Ground-state energy of soft matter in 3 dimensions with the soft-core repulsion 1/(1 + (r/1.55)¹²)

Identical classical particles lie in 3 dimensions at mean density 1, with the pair energy v(r) = 1/(1 + (r/1.55)¹²). They may coincide. Bound e₀, the infimum of the energy per particle e over all periodic configurations, with any cell and any number of particles in it.

Bounds are rounded outwards (lower ones down, upper ones up). Unless stated otherwise, gaps come from the printed bounds.

Poisson summation gives, for any smooth and rapidly falling radial h,
e = [ĥ(0) − h(0)]/2 + ½ Σ n (v − h)(r) + ½ Σ m ĥ(k),
where n is the mean number of partners at distance r, m ≥ 0 is the Bragg intensity at |k| > 0 (1 for each reciprocal vector of a lattice), and transforms use exp(−2πik·x). The first term is Cohn and Kumar's bound if h ≤ v and ĥ ≥ 0. Numerically v̂(0) = 17.33, and v̂ dips to −1.0 at k = 0.57, so h = v isn't allowed. The bcc crystal has its first Bragg shell at 1.122, and putting that at the dip would take (1.122/0.57)³ = 7.6 particles per site.

The best trial crystal from a wider scan, and four of its rivals, with each pair on a site costing v(0) = 1. Both v and e use the unrounded r, and e covers all shells, with the tail bounded.
crystal | per site | first three r (n) on other sites | v(r) | e, at most
fcc | 6 | 2.04 (72), 2.884 (36), 3.533 (144) | 0.0358, 0.000579, 5.09×10⁻⁵ | 3.803
ideal hcp | 6 | 2.04 (72), 2.884 (36), 3.331 (12) | 0.0358, 0.000579, 0.000103 | 3.803
fcc | 7 | 2.147 (84), 3.037 (42), 3.719 (168) | 0.0196, 0.000313, 2.75×10⁻⁵ | 3.834
ideal hcp | 7 | 2.147 (84), 3.037 (42), 3.506 (14) | 0.0196, 0.000313, 5.57×10⁻⁵ | 3.834
bcc | 6 | 1.983 (48), 2.289 (36), 3.238 (72) | 0.0495, 0.00919, 0.000145 | 3.862
Thick alternating slabs of two crystals do better: fcc with 7 per site (volume 0.94 per particle, e ≤ 4.063) and fcc with 6 per site (volume 1.03 per particle, e ≤ 3.662). The lever rule gives them 1/3 and 2/3 of the particles, so e₀ ≤ 3.796.

A certificate of degree 3. With x = 0.3πr² and y = πk²/0.3, the transform takes x, x², x³ times e⁻ˣ to 1.5 − y, 3.75 − 5y + y², 13.125 − 26.25y + 10.5y² − y³ times 0.3^(−3/2) e⁻ʸ. So
h = (0.999 + 0.186x + 0.154x² − 0.0393x³) e⁻ˣ has
ĥ = 0.3^(−3/2) (1.3396875 + 0.075625y − 0.25865y² + 0.0393y³) e⁻ʸ.
Interval arithmetic proves h ≤ v and ĥ ≥ 0. It's nearly tight at r = 0 (v = 1.000, h = 0.9990), r = 2.11 (v = 0.02410, h = 0.02390) and k = 0.63 (ĥ = 0.00072). With ĥ(0) = 8.1531 it gives e₀ ≥ 3.57.

Higher degrees, verified in the same way, with the best of five widths. Gaps are relative to the upper bound. The shells (uncertified) are the first with a weight over 0.001 in the relaxed optimum, the cheapest n, m ≥ 0 that obey Poisson's formula to that degree. No configuration need have them.
degree | x/πr² | r (n) | k (m) | lower bound | gap | seconds (for that width)
3 | 0.3 | 0 (5.09), 2.113 (89) | 0.633 (14.6) | 3.592 | 5.4% | 0.03
7 | 0.3 | 0 (5.2), 2.101 (83.9), 3.525 (208) | 0.622 (13.5), 1.044 (33.5) | 3.668 | 3.4% | 0.05
15 | 0.3 | 0 (5.21), 2.099 (83.2), 3.442 (157) | 0.621 (13.4), 1.019 (25.2) | 3.676 | 3.2% | 0.08
27 | 0.3 | 0 (5.21), 2.099 (83.2), 3.439 (154) | 0.621 (13.4), 1.017 (24.9) | 3.677 | 3.1% | 0.2
Degree 41 gave no better verified bound. So 3.677 ≤ e₀ ≤ 3.796.

The gap, from unrounded values, shell by shell in the best trial state (within a slab, m is multiplied by its density):
crystal, per site | shell | n or m | share of gap
fcc, 7 | r = 0 | 6 | under 0.1%
fcc, 7 | r = 2.103 | 84 | under 0.1%
fcc, 7 | k = 0.582 | 8.51 | 14.2%
fcc, 7 | k = 0.672 | 6.38 | 7.8%
fcc, 6 | r = 0 | 5 | under 0.1%
fcc, 6 | r = 2.06 | 72 | 6.9%
fcc, 6 | k = 0.595 | 7.77 | 11.0%
fcc, 6 | k = 0.687 | 5.83 | 19.8%
The density difference between the slabs, which is intensity near k = 0, supplies 6.6%. Farther shells supply 33.7%.

The last h also proves e₀ ≥ 4.177ρ − 0.5 at every density ρ. If no two particles are closer than r₀, h ≤ v is only needed beyond it, and degree 41 gives e ≥ 3.696 for r₀ = 0.1, e ≥ 3.755 for r₀ = 0.2 and e ≥ 3.989 for r₀ = 0.3. So no configuration that keeps all particles 0.3 apart can reach e₀.